Stretching zero-point energy of FNO

Consider the 2 bonds of FNO, leaving out all other motion: 1 is N–F (1.525 Å, a = 1.33 Å⁻¹); 2 is N–O (1.127 Å, a = 2.54 Å⁻¹). With Δrᵢ a bond's extension and aᵢ its Morse parameter, let xᵢ = aᵢΔrᵢ ∈ ℝ, pᵢ = −i∂/∂xᵢ and yᵢ = 1 − exp(−xᵢ). Wilson's kinetic matrix and B3LYP/def2-TZVPP force constants, rounded and without couplings under 0.4%, give symmetric matrices g and f. In cm⁻¹, H = p·gp + y·fy, with

p·gp = 3.7p₁² + 14.6p₂² − 2.8p₁p₂,
y·fy = 30900y₁² + 67400y₂² + 30000y₁y₂.

Bound its lowest eigenvalue E. All claims are about this model, not about experiment.

Bounds, including any figure marked "at least" or "at most", are rounded outwards (lower ones down, upper ones up); within lower bounds, ε and d·η/2 are rounded up, and the bonds' energies down, while the full N is shrunk slightly. The percentages below come from the printed numbers.

Uncoupled, each bond would be a Morse oscillator with energy √(gᵢᵢfᵢᵢ) − gᵢᵢ/4, in all 337.202 + 988.338 = 1325.540. Since |2gᵢⱼpᵢpⱼ| ≤ ε(gᵢᵢpᵢ² + gⱼⱼpⱼ²) for ε = |gᵢⱼ|/√(gᵢᵢgⱼⱼ), and likewise for f, paying for the cross terms leaves the shares (0.809, 0.809) of the gᵢᵢ and (0.671, 0.671) of the fᵢᵢ. So E ≥ 248.37 + 727.92 = 976.29, and with one quantum in bond 1 the next level is at least 1468.55.

Completing a square with any vector field F(x) gives p·gp ≥ div F − F·g⁻¹F. Take F = N(y − η) for a matrix N with diagonal d, so that div F = Σdᵢ(1 − yᵢ), and put η = f⁻¹d/2. What remains is a quadratic form, and

E ≥ tr N − d·η/2 whenever f − Nᵀg⁻¹N ⪰ 0.

For N = diag(286.5, 913.9) that matrix has the pivots 7880, 1.89, and E ≥ 1200.4 − 3.17. The choice N = √(gf) makes the matrix vanish. Its trace is half the sum of the harmonic frequencies 636.4, 1954.6, which before their rounding is at least 1295.505. It has d = (312.09, 983.42) and η = (0.00169, 0.00692), whose unrounded values give d·η/2 ≤ 3.667. A rounded version that passes the test exactly is N = [312.08, −30; 135.65, 983.41], which gives 1291.824.

From above, take the product of exp(−bᵢ(1 − mᵢ)xᵢ + bᵢyᵢ), with b = (91.39, 67.94) and means ⟨y⟩ = m = (0.00213, 0.00689). Its energy is 661.26 (kinetic) + 661.30 (variances) + 3.78 (m·fm). Ritz's method multiplies it by polynomials in y. Each distance below is to the best opposite bound, 1291.9103 or 1291.9137, relative to the anharmonic correction 3.667.

method | bound | distance | time
N diagonal | ≥ 1197.23 | 2580% | 30 ms
N full (4 entries) | ≥ 1291.838 | 2.1% | 1 ms
degree 0 (1 function) | ≤ 1326.4 | 941% | 20 ms
degree 2 (6 functions) | ≤ 1293.1 | 32% | 20 ms
degree 4 (15 functions) | ≤ 1291.958 | 1.3% | 10 ms
degree 6 (28 functions) | ≤ 1291.9152 | 0.13% | 10 ms
degree 8 (45 functions) | ≤ 1291.9137 | 0.093% | 20 ms

Temple's inequality, with the variance 0.5843 at degree 8 and the next level's bound 1468.55, gives E ≥ 1291.9103. That beats the full N. So 1291.9103 ≤ E ≤ 1291.9137 for FNO, and the uncoupled value is too high by at least 33.

Relative to the diagonal, bonds 1 and 2 are coupled by −0.190 in g and 0.329 in f, and their y's have correlation −0.227 in the Ritz state. Ignoring it costs at most 95 from below (N diagonal) and at most 35 from above (a product).

Gaps and ratios use the printed bounds unless stated. Intermediate decimals and uncertified values are each rounded from full precision. The final lower bound is from Temple's inequality. The rounded N that is printed proves less.